Weighted cluster bounds for the ionic Hubbard model on the NbO net at n = 1

Spin-½ electrons move on an infinite three-dimensional lattice with sites A, B, C, D, E and F in each cell. Each cell's bonds, with the far end's cell offset in brackets, are F–A(1,0,0), F–B(1,0,0), E–A(0,1,0), E–C(0,1,0), D–B(0,0,1), D–C(0,0,1), E–A(1,1,0), F–A(1,1,0), D–B(1,0,1), F–B(1,0,1), D–C(0,1,1), E–C(0,1,1). Each site has four bonds.

  H = −Σ_bonds t T_ij + Σ_sites [(U/2) q_i² + ε q_i],

with T_ij = Σ_σ (c†_iσ c_jσ + h.c.) and q_i = n_i − 1. Here t = 1 and U = 2; ε = −2 on A, B and C; ε = 2 on D, E and F. There is n = 1 electron per site, and e is the ground-state energy per site. How well do clusters of 2 to 8 sites, and stars, bound e from below?

Bounds are rounded outwards (lower ones down, upper ones up), and levels are rounded down unless marked “about”. Unless stated otherwise, gaps and percentages come from the printed numbers.

Single bonds. Sharing each site's terms equally among its bonds writes H as a sum of two-site operators h.
  12 per cell (1 = F, 2 = A): h = −T_12 + 0.25(q_1² + q_2²) + 0.5 q_1 − 0.5 q_2. Its covalent and two ionic singlets form [[0, −√2, −√2], [−√2, 1.5, 0], [−√2, 0, −0.5]]. With N = 0 to 4 electrons the lowest levels are 0.5, 0.25 − 0.5√5 ≥ −0.8681, −1.9543, 0.25 − 0.5√5 ≥ −0.8681 and 0.5.
A bond holds N = 2 on average, and that level lies on the levels' lower convex hull, so e ≥ 2 × [−1.9543] = −3.9086.

Stars. Give each site its own terms and half of each of its bonds. Its neighbours then enter through a single orbital 2, with hopping ½√(Σt²).
  A, B and C: Σt² = 4 × 1², so h = −T_12 + q_1² − 2 q_1, with lowest levels 3, 1.5 − 0.5√13 ≥ −0.3028, −2.1414, −0.5 − 0.5√5 ≥ −1.6181 and −1 for N = 0 to 4.
  D, E and F: Σt² = 4 × 1², so h = −T_12 + q_1² + 2 q_1, with lowest levels −1, −0.5 − 0.5√5 ≥ −1.6181, −2.1414, 1.5 − 0.5√13 ≥ −0.3028 and 3 for N = 0 to 4.
So e ≥ [3 × (−2.1414) + 3 × (−2.1414)]/6 = −2.1414.

Upper bounds come from trial states. Uncorrelated sites, filled at random so as to minimize just the on-site terms, have energy −1. A Hartree–Fock state with no appreciable local spins and about equal densities on equivalent sites gives e ≤ −2.0145. Separate rods holding 3/4 of the bonds, in matrix-product states of bond dimension 50, give e ≤ −1.8037. A gap is the distance from a lower bound to −2.0145, relative to the energy −1 + 2.0145 = 1.0145 gained over the uncorrelated sites.

Anderson's clusters. Averaging a ground state over the lattice's symmetries keeps its energy and gives equivalent terms equal means. The equivalent sites are A ~ B ~ C and D ~ E ~ F. So if a cluster operator h has the same total coefficient, for each type of term, as one cell of H − μ Σ q_i, then 6e = ⟨h⟩, which is at least the lowest level λ of h over all sectors of particle number and Sᶻ. Each bound has its own best μ, and a cluster's means refer to a mixture of the lowest states of h with the right density. The table gives the lower bound on e when each total is shared equally, and when the shares are optimized. Sites are named by position, so B100 is site B of cell (1,0,0).
row | sites | shape | bonds | largest sector | equal weights | optimized | gap | seconds
(a) | D000 E000 C011 | path | 2 | 9 | −2.8571 | −2.8571 | 83% | 0.1
(b) | D000 E000 E001 C011 | star | 3 | 36 | −2.4135 | −2.4135 | 39% | <0.1
(c) | D000 E000 E001 D010 C011 | star | 4 | 100 | −2.1563 | −2.1563 | 14% | <0.1
(d) | D000 E000 F000 C011 B101 A110 | 6-ring | 6 | 400 | −2.7301 | −2.7301 | 71% | 0.1
(e) | D000 E000 B001 C001 C011 B101 | tree | 5 | 400 | −2.4705 | −2.1563 | 14% | 0.7
(f) | D000 E000 F000 B001 C011 B101 A110 | 6-ring, one dangling site | 7 | 1225 | −2.5790 | −2.4117 | 39% | 3
(g) | D000 E000 B001 C001 E001 C011 B101 | tree | 6 | 1225 | −2.5545 | −2.1561 | 14% | 4
(h) | D000 E000 F000 B001 C001 C011 B101 A110 | 6-ring, two dangling sites | 8 | 4900 | −2.4485 | −2.1562 | 14% | 22
(i) | D000 E000 B001 C001 E001 D010 C011 B101 | tree | 7 | 4900 | −2.5474 | −2.1388 | 12% | 8
With equal weights (d), (e), (f), (g), (h) and (i) each lose to some smaller cluster. At equal size, optimized (e) beats (d), (g) beats (f) and (i) beats (h) despite having fewer bonds.

Number the sites as listed, from 1. Row (e) has bonds 13 14 15 16 25. Its optimized weights, at μ = −1.11, round to
  h = −9(T_13 + T_14 + T_16)/3 − 3 T_15 + 2.24(q_3² + q_4² + q_6²)/3 + 0.76 q_5² + 3 q_1² − 2(q_3 + q_4 + q_6)/3 − 0.67 q_5 + 9.32 q_1 + 0.01 q_2.
With 0, 1, 2, … electrons the lowest levels are about −0.66, −5.35, −9.59, −10.78, −11.98, −12.941, −12.945, −12.944, −12.936, −12.926, −12.916, −2.11, 12.66. The proved minimum gives e ≥ −12.9451/6 ≥ −2.1576. A separate certificate, not shown, has less rounded coefficients, and its own minimum over all particle numbers gives −2.1563.

Row (i) has bonds 13 14 17 18 27 57 67. In its certificate, at μ = 0, h is the sum over rows of the coefficient times the average of the operators.
operators | equal share | mean at equal shares (uncertified) | optimized coefficient, rounded
T_ij, total −12:
  T_13, T_14, T_18 | 3/7 | 1.04 | −4.49
  T_17 | 1/7 | 0.56 | −3.02
  T_27, T_57, T_67 | 3/7 | 1.04 | −4.49
q_i² on A, B and C, total 3:
  q_3², q_4², q_8² | 3/4 | 0.80 | 0
  q_7² | 1/4 | 0.53 | 3
q_i² on D, E and F, total 3:
  q_1² | 1/4 | 0.53 | 3
  q_2², q_5², q_6² | 3/4 | 0.80 | 0
q_i on A, B and C, total −6:
  q_3, q_4, q_8 | 3/4 | 0.79 | 0
  q_7 | 1/4 | 0.32 | −6
q_i on D, E and F, total 6:
  q_1 | 1/4 | −0.32 | 6
  q_2, q_5, q_6 | 3/4 | −0.79 | 0
The levels are about 6.00, −4.37, −10.57, −11.75, −12.833, −12.833, −12.833, −12.833, −12.833, −12.833, −12.833, −12.833, −12.833, −11.75, −10.57, −4.37, 6.00. The proved minimum gives e ≥ −12.8328/6 = −2.1388. Equal weights let ⟨T_27⟩ exceed ⟨T_17⟩ by 0.48, and the optimum brings both to about 0.82.

Reweighting (i) gains 0.4086, or 77% of its gap at equal weights. By the unrounded bounds of separate runs, reweighting only q_i gives 82% of that gain, only q_i² gives 56% and only T_ij gives 10%. Reweighting all but q_i gives 67%, all but q_i² gives 93% and all but T_ij gives 87%.

The gap 0.1243 of (i) splits among the terms of H by the difference of their uncertified means:
term | coefficient per site | mean in the bound | in the best trial state | part of the gap
T_ij | −2 | 0.819 | 0.717 | 0.204
q_i² on A, B and C | 0.5 | 0.623 | 0.707 | 0.042
q_i² on D, E and F | 0.5 | 0.623 | 0.707 | 0.042
q_i on A, B and C | −1 | 0.562 | 0.644 | −0.082
q_i on D, E and F | 1 | −0.562 | −0.644 | −0.082

Result: −2.1388 ≤ e ≤ −2.0145, a gap of 12%. The lower bound comes from row (i), as worked above.